Temple's inequality for a quartic-plus-sextic potential in three dimensions

(a) A particle in three dimensions has H = −∇² + V with V = r⁶/2 + r⁴/4 (ħ²/2m = 1). E₀ is its lowest energy with angular momentum ℓ = 1. Enclose E₀ from the mean and variance of H in simple states, with a proved bound on the next level.
(b) As in (a), with ℓ = 3.

Bounds are rounded outwards (lower ones down, upper ones up), and energy variances are rounded up. Gaps and percentages come from the rounded numbers as printed.

(a) Writing ψ = rYf(r), with Y a spherical harmonic, makes f a radial function in 5 dimensions, with ∇²f = f″ + 4f′/r and weight r⁴.

Let E₁ be the next level in this sector. The harmonic potential V₀ = 25r²/4 has levels eₙ = (5/2)(4n + 5). Since
  V − V₀ + 61/8 = r⁶/2 + r⁴/4 − 25r²/4 + 61/8 = (r² − 2)²(r²/2 + 9/8) + (9/8)(r² − 5/3)² ≥ 0
min–max gives E₁ ≥ 45/2 − 61/8 = 119/8.

If E₁ ≥ ρ, then (H − E₀)(H − ρ) ≥ 0, so a state of mean energy η < ρ and variance σ² gives Temple's bounds η − σ²/(ρ − η) ≤ E₀ ≤ η. Take ρ = 119/8.

For f = φ = e^(−5r²/4), (H − 25/2)f = (r⁶/2 + r⁴/4 − 25r²/4)φ. Averaging over the normalized φ², ⟨rⁿ⁺²⟩/⟨rⁿ⟩ = (n + 5)/5, so ⟨r²⟩ = 1, ⟨r⁴⟩ = 7/5, ⟨r⁶⟩ = 63/25, ⟨r⁸⟩ = 693/125, ⟨r¹⁰⟩ = 9009/625 and ⟨r¹²⟩ = 27027/625. Then
  (f, (H − 25/2)f) = ⟨r⁶/2 + r⁴/4 − 25r²/4⟩ = 63/50 + 7/20 − 25/4 = −116/25
  ‖(H − 25/2)f‖² = ⟨r¹²/4 + r¹⁰/4 − 99r⁸/16 − 25r⁶/8 + 625r⁴/16⟩ = 27027/2500 + 9009/2500 − 68607/2000 − 63/8 + 875/16 = 134617/5000
so η = 25/2 − 116/25 = 393/50 and σ² = 134617/5000 − (116/25)² < 5.4. Thus E₀ ≥ 393/50 − 5.4/(119/8 − 393/50) > 7.09.

So 7.09 ≤ E₀ ≤ 7.86, a gap of 10% of the height above the bottom of the well. Numerically (uncertified) E₀ ≈ 7.570. On the same scale the lower bound misses it by 6.3%, and the upper by 3.8%. By Eckart's inequality this state has a squared overlap of at least (ρ − η)/(ρ − E₀) ≥ (1403/200)/(119/8 − 7.09) ≥ 0.901 with the true one.

(b) Writing ψ = r³Yf(r), with Y a spherical harmonic, makes f a radial function in 9 dimensions, with ∇²f = f″ + 8f′/r and weight r⁸.

The harmonic potential V₀ = 9r² has levels eₙ = 3(4n + 9). Since
  V − V₀ + 27/2 = r⁶/2 + r⁴/4 − 9r² + 27/2 = (r² − 2)²(r²/2 + 1/4) + 2(r² − 5/2)² ≥ 0
min–max gives E₁ ≥ 39 − 27/2 = 51/2.

Take ρ = 51/2.

For f = φ = e^(−3r²/2), (H − 27)f = (r⁶/2 + r⁴/4 − 9r²)φ. Averaging over the normalized φ², ⟨rⁿ⁺²⟩/⟨rⁿ⟩ = (n + 9)/6, so ⟨r²⟩ = 3/2, ⟨r⁴⟩ = 11/4, ⟨r⁶⟩ = 143/24, ⟨r⁸⟩ = 715/48, ⟨r¹⁰⟩ = 12155/288 and ⟨r¹²⟩ = 230945/1728. Then
  (f, (H − 27)f) = ⟨r⁶/2 + r⁴/4 − 9r²⟩ = 143/48 + 11/16 − 27/2 = −59/6
  ‖(H − 27)f‖² = ⟨r¹²/4 + r¹⁰/4 − 143r⁸/16 − 9r⁶/2 + 81r⁴⟩ = 230945/6912 + 12155/1152 − 102245/768 − 429/16 + 891/4 = 368995/3456
so η = 27 − 59/6 = 103/6 and σ² = 368995/3456 − (59/6)² < 10.1. Thus E₀ ≥ 103/6 − 10.1/(51/2 − 103/6) = 5983/375 > 15.95.

So 15.95 ≤ E₀ ≤ 17.17, a gap of 7.3% of the height above the bottom of the well. Numerically (uncertified) E₀ ≈ 16.737. On the same scale the lower bound misses it by 4.7%, and the upper by 2.6%. By Eckart's inequality this state has a squared overlap of at least (ρ − η)/(ρ − E₀) ≥ (25/3)/(51/2 − 15.95) ≥ 0.87 with the true one.